Temple's bound as a function of the coupling for a hindered plane rotor

A plane rotor has H = −d²/dθ² + V with V = gP and P = −2 cos θ + cos 2θ, on 2π-periodic functions and in units of its rotational constant. E₀ is its lowest energy. Enclose E₀ by explicit functions of a small g ≥ 0.

Bounds are rounded outwards (lower ones down, upper ones up). Percentage gaps come from the rounded numbers as printed.

The ground state has no node, so work among states even in θ. Put c = cos θ ∈ [−1, 1].

At g = 0, φ = 1 has energy 0 and the next level is 1. As
  P + 3/2 = 2c² − 2c + 1/2 = 2(c − 1/2)² ≥ 0
the next level stays at or above 1 − 3g/2. Averaging over the normalized measure, ⟨cⁿ⁺²⟩/⟨cⁿ⟩ = (n + 1)/(n + 2) and odd moments vanish, so ⟨c²⟩ = 1/2, ⟨c⁴⟩ = 3/8, ⟨c⁶⟩ = 5/16 and ⟨c⁸⟩ = 35/128. Then
  ⟨P⟩ = ⟨2c² − 2c − 1⟩ = 1 − 1 = 0
  ⟨P²⟩ = ⟨4c⁴ − 8c³ + 4c + 1⟩ = 3/2 + 1 = 5/2
so for g < 2/3, Temple's inequality puts E₀ between η = 0 and η − (5/2)g²/(1 − 3g/2).

The state ψ = (1 + gh)φ with h = −c²/2 + 2c + 1/4 has ⟨h⟩ = 0 and cancels the first order, leaving (H − η)ψ = g²Rφ with R = Ph = −c⁴ + 5c³ − 3c² − 5c/2 − 1/4. Here
  ⟨h²⟩ = ⟨c⁴/4 − 2c³ + 15c²/4 + c + 1/16⟩ = 3/32 + 15/8 + 1/16 = 65/32
  ⟨R⟩ = ⟨−c⁴ + 5c³ − 3c² − 5c/2 − 1/4⟩ = −3/8 − 3/2 − 1/4 = −17/8
  ⟨hR⟩ = ⟨c⁶/2 − 9c⁵/2 + 45c⁴/4 − 7c³/2 − 45c²/8 − 9c/8 − 1/16⟩ = 5/32 + 135/32 − 45/16 − 1/16 = 3/2
  ⟨R²⟩ = ⟨c⁸ − 10c⁷ + 31c⁶ − 25c⁵ − 31c⁴/2 + 25c³/2 + 31c²/4 + 5c/4 + 1/16⟩ = 35/128 + 155/16 − 93/16 + 31/8 + 1/16 = 1035/128
So the squared norm is N = 1 + 65g²/32, and the form of H − η is q = 3g³/2 − 17g²/8. With Δ = 1 − 3g/2, Temple's inequality reads (Δq − g⁴⟨R²⟩)/(ΔN − q) ≤ E₀ − η ≤ q/N while ΔN > q, that is
  (−17g²/8 + 75g³/16 − 1323g⁴/128)/(1 − 3g/2 + 133g²/32 − 291g³/64) ≤ E₀ − η ≤ (3g³/2 − 17g²/8)/(1 + 65g²/32)
Both sides start with the second-order term −17g²/8.

At three couplings, the last bounds on E₀ and their gap as a share of the second-order term are
g | lower | upper | numerical (uncertified) | size of that term | gap
1/15 | −0.009007 | −0.008919 | −0.008952 | 0.00944 | 0.93%
1/6 | −0.0537 | −0.0493 | −0.0508 | 0.0590 | 7.5%
1/3 | −0.240 | −0.147 | −0.170 | 0.236 | 39%